Weighted clusters for a compass-type model on the square lattice with third-neighbour bonds, K = (−1, −0.5)

Spins 1/2 with Pauli matrices σ = (X, Y, Z) sit on the infinite square lattice with third-neighbour bonds. Its 2D cell has two sites (A1, A2), and A2(1,0) is A2 shifted by (1,0) cells. Each cell's eight bonds form two symmetry classes:
class 1, K₁ = −1: x-bonds A1–A2, A1–A2(1,0), A1–A2(0,1), A1–A2(1,1) (first neighbours, making a connected net)
class 2, K₂ = −0.5: y-bonds A1–A1(1,1), A1–A1(1,−1); z-bonds A2–A2(1,1), A2–A2(1,−1) (third neighbours, making separate nets)
H = Σ K σᵞᵢσᵞⱼ counts each bond once. Here γ is the bond's own axis. Bound the ground-state energy per site, e.

Bounds are rounded outwards (lower ones down, upper ones up). Gaps and percentages come from the printed numbers.

Let k₁, k₂ be the means of ⟨σᵞσᵞ⟩ over each class. Then e = −2k₁ − k₂. A symmetry that permutes the bonds' axes permutes X, Y and Z with them, by a rotation that includes time reversal if the permutation is odd. A site's half of its bonds splits by axis into anticommuting sums, with norms (2, 1) at A1. Their squares add, so e ≥ −√(2² + 1²) ≥ −2.2361.

Any state bounds e from above. These repeat a unit along the given cell vectors, perhaps with commuting or disjoint gates on top, so that interval arithmetic can evaluate them on the infinite lattice.
optimized unit | repeated by | e ≤
two unentangled spins | (1,0) (0,1) | −2 + 10⁻⁶
two spins with 8 commuting gates exp(−iθSᶻSᶻ), one a bond, in local axes | (1,0) (0,1) | −2.0310
one 16-site cluster | (2,−2) (1,3) | −2.0157
one 16-site cluster joined by four 4-site gates | (2,2) (2,−2) | −2.0196

For Anderson's cluster bound, spread one cell's total couplings, −4 for k₁ and −2 for k₂, over the matching terms in a cluster, to make an operator W. Averaged over its symmetry copies, ⟨W⟩ = 2e in the ground state, so e ≥ λ/2 for its lowest eigenvalue λ. The weights can be tuned, and other terms added with weights that cancel over equivalent places, since neither changes that average. These are six of 50 clusters tried with tuned weights, each the best trade-off of bound and simplicity in its size range, except IV, picked as a weaker contrast:
I, a triangle with two of its 16 neighbours: A1, A2, A1(−1,−1), A2(1,1), A2(−1,−1)
II, a triangle with four of its 16 neighbours: A1, A2, A1(−1,−1), A2(1,1), A2(−1,−1), A1(1,1), A1(−2,−2)
III, a class-2 bond with five of its 13 neighbours and two further sites: A1, A1(1,1), A2(1,1), A2, A2(2,2), A1(−1,−1), A1(2,2), A2(2,0), A2(0,2)
IV, A1 with four of its eight neighbours and four further sites: A1, A2, A2(1,0), A2(0,1), A2(1,1), A1(1,0), A1(−1,0), A1(0,1), A1(0,−1)
V, a class-1 bond with eight of its twelve neighbours: A1, A2, A1(−1,−1), A2(1,1), A1(1,1), A2(−1,−1), A1(1,−1), A1(−1,1), A2(1,−1), A2(−1,1)
VI, a class-2 bond with nine of its 13 neighbours and two further sites: A1, A1(1,1), A2(1,1), A2, A2(2,2), A1(−1,−1), A1(2,2), A2(2,0), A2(0,2), A1(2,0), A1(1,−1), A1(−1,1), A1(0,2)

The table has certified lower bounds on e, with the number of free weights in brackets. The gap is from a row's best bound to the best trial state's energy, relative to that energy's magnitude, 2.0310.
cluster | sites | bonds by class | equal weights | tuned weights | added pair terms | added four-site terms | gap | seconds
I | 5 | 4+3 | −2.1107 | −2.1076 (2) | −2.0796 (8) | −2.0771 (16) | 2.3% | 0.1
II | 7 | 6+5 | −2.0902 | −2.0744 (4) | −2.0699 (21) | −2.0697 (171) | 1.9% | 0.8
III | 9 | 6+7 | −2.1099 | −2.0634 (5) | −2.0402 (29) | not run | 0.45% | 1
IV | 9 | 12+6 | −2.1208 | −2.0884 (2) | −2.0676 (11) | −2.0667 (88) | 1.8% | 2
V | 10 | 7+8 | −2.0746 | −2.0465 (5) | −2.0396 (28) | not run | 0.42% | 2
VI | 13 | 10+13 | −2.0670 | −2.0391 (8) | −2.0336 (60)* | not run | 0.13% | 48
A * marks a search that stopped early. On VI, tuned weights close 78% of the gap from −2.0670 and added pair terms 15%.

Number the sites of V from 1 to 10. Each row's terms share its weight evenly.
for | terms | equal weight | mean in a ground state of that W | tuned weight
k₁ | 1–2 | −4/7 | 0.912 | −2.6
k₁ | 1–4, 2–3 | −8/7 | 0.941 | −0.8
k₁ | 3–6, 4–5 | −8/7 | 0.976 | −0.3
k₁ | 7–9, 8–10 | −8/7 | 0.969 | −0.3
k₂ | 1–3, 2–4 | −0.5 | 0.135 | −0.6
k₂ | 1–5, 2–6 | −0.5 | 0.171 | −0.5
k₂ | 1–7, 1–8, 2–9, 2–10 | −1 | 0.177 | −0.9
Equal weights let k₁ be 0.912 on 1–2 but 0.976 on the equivalent 3–6. Tuning gives these two terms the weights −2.6 and −0.15, and both means become 0.965 in a mixture of the tuned W's lowest states. With these rounded weights, interval Cholesky factorization proves W ≥ −4.0931, so e ≥ −2.0466. The table's −2.0465 comes from a separate certificate, with the weights tuned to seven decimals.

That optimum still tells apart operators that the lattice makes equivalent. Added terms equalize the set below, the best of up to four tried, using two of the 23 further free weights.
added terms | mean beforehand | weight
X₂X₄, X₁X₃ | 0.973 | 1.4
X₁X₅, X₂X₆ | 0.956 | −0.5
X₁X₇, X₂X₉, X₁X₈, X₂X₁₀ | 0.000 | −0.9
The seven earlier weights are now −2.3, −2.2, 0.3, 0.2, −0.8, −0.4, −0.8. With this rounding, W ≥ −4.0805, so e ≥ −2.0403, a gain of 0.0063. The table's −2.0396 comes from a separate certificate, with all 28 free weights tuned to seven decimals.

The best lower bound is the table's entry for VI with added pair terms, whose certificate isn't printed. So −2.0336 ≤ e ≤ −2.0310, which is 0.0310 to 0.0336 below the unentangled state's −2. Diagonalizing 16 sites with periods (3,−2) (1,2) gives an uncertified −2.0331.
uncertified mean | optimum of cluster VI | best trial state | difference × coefficient in e
k₁ | 0.9807 | 0.9847 | −0.0080
k₂ | 0.0720 | 0.0618 | 0.0102
The last column adds up to 0.0022, which differs from cluster VI's gap of 0.0026 as its optimum's means are only approximate.

Retuning cluster V, without added terms, at other values of K₂ gives these bounds, beside its uncertified means:
K₂ | e ≥ | k₁ | k₂
−1.1 | −2.5255 | 0.43 | 0.76
−0.9 | −2.2652 | 0.67 | 0.52
−0.7 | −2.1166 | 0.88 | 0.25
−0.3 | −2.0139 | 0.99 | 0.05
−0.1 | −2.0014 | 1.00 | 0.01
0.3 | −2.0139 | 0.99 | −0.05
Used as a trial state at another K₂, the original ground state has energy e + (2k₂)(K₂ + 0.5), which can't be below that row's bound. Since e ≤ −2.0310, K₂ = −0.3 gives k₂ ≥ (−2.0139 + 2.0310)/0.4 ≥ 0.042 and K₂ = −0.7 gives k₂ ≤ (−2.1166 + 2.0310)/(−0.4) ≤ 0.214.